Casimir inequalities for a spin-(1, ½) Heisenberg strip with two sites, one hexagon and two heptagons per cell

Each cell n ∈ ℤ has spins aₙ and bₙ of lengths 1 and ½ (ħ = 1), and

H = Σₙ [aₙ·bₙ₊₁ + bₙ·aₙ₊₂ + 2 aₙ·aₙ₊₂].

Bound the ground-state energy per cell, e, in exact rationals by adding angular momenta.

Bounds are rounded outwards (lower ones down, upper ones up). The gap and percentages come from the printed bounds, and the one after “at most” is rounded up.

Averaged over n, let x = ⟨aₙ·bₙ₊₁ + bₙ·aₙ₊₂⟩/2 and y = ⟨aₙ·aₙ₊₂⟩, so that e = 2x + 2y. A block here is two groups of spins, with one coupling inside each and one between them. The pairs in a group of total length A add up to [A(A + 1) − Σs(s + 1)]/2, and groups of lengths A ≥ B have a scalar product in [−B(A + 1), AB]. A block's lowest level, averaged over its images under the lattice's symmetries, is a linear inequality on the means, and a linear program combines these.

Single bonds give x ≥ −1 and y ≥ −2, so e ≥ −2 − 4 = −6.

Blocks of three spins:
- b₂·(a₁ + a₄) ≥ −½×(2 + 1), so x ≥ −3/4 (the last optimum had −1).
- a₃·(a₁ + a₅) ≥ −1×(2 + 1), so y ≥ −3/2 (was −2).
Then e = 2x + 2y ≥ −3/2 − 3 = −9/2 = −4.5. An optimal point is x = −3/4, y = −3/2.

Blocks of four spins:
- a₃·(a₁ + b₁ + a₅) ≥ −1×(5/2 + 1), so x + 2y ≥ −7/2 (was −15/4).
Then e = x + (x + 2y) ≥ −3/4 − 7/2 = −17/4 = −4.25. An optimal point is x = −3/4, y = −11/8.

Blocks of five spins:
- a₃·(a₁ + b₁ + b₄ + a₅) ≥ −1×(3 + 1), so x + y ≥ −2 (was −17/8).
Then e = 2(x + y) ≥ −4. An optimal point is x = −3/4, y = −5/4. Such blocks of six gain nothing in x and y alone.

All two-group blocks of up to six among nine consecutive spins (ordered a₁, b₁, a₂, …), with 12 unknowns, give e ≥ −3.8487 from 11 inequalities, a separate certificate that is not printed.

From above, take products of blocks in which two groups at full length are coupled to their least total spin. The projection theorem gives the moments, and a bond between blocks has their product. Periods of 1, 2, 3 and 4 cells were searched.
- Single spins, repeated every four cells: point a₁, b₁, a₂, b₄ up and b₂, a₃, b₃, a₄ down. Then x = (−6×1/2 + 2×1/2)/8 = −1/4 and y = −1, so e ≤ −5/2 = −2.5.
- Pairs: nothing lower was found.
- Up to five spins, repeated every four cells: couple a₃ + b₃ + b₆ (spin 2) with a₅ to total spin 1, pointing up, so that, for example, ⟨a₃·a₅⟩ = −3/2, ⟨b₃·a₅⟩ = −3/4, ⟨aᶻ₃⟩ = 3/4, ⟨bᶻ₃⟩ = 3/8 and ⟨aᶻ₅⟩ = −1/2; point a₄, b₄ up and b₁, a₂ down. Then x = (−2×3/4 − 2×3/8 + 2×3/8 − 2×1/2)/8 = −5/16 and y = (−3/8 − 2×1 − 3/2)/4 = −31/32, so e ≤ −41/16 = −2.5625.

Numerically, weighted clusters of 10 spins certify e ≥ −3.954 (0.5 s for the best cluster tried), and a matrix-product state of bond dimension 32 certifies e ≤ −3.468 (2 s). The gap between the rational bounds −3.8487 (from all two-group blocks) and −41/16 is 1.29, about 37% of |e| ≈ 3.468. By the numerical bounds, the rational lower bound's own error is at most 30% of that gap.

The matrix-product state has x = −0.451 and y = −1.283 (uncertified).

With coupling J on the y bonds, e = 2x + Jy. Leaving out the uncoupled pairs, the inequalities above give:

J | optimal x, y | e ≥
0 to 2 | −3/4, −5/4 | −3/2 − (5/4)J
2 to 4 | −1/2, −3/2 | −1 − (3/2)J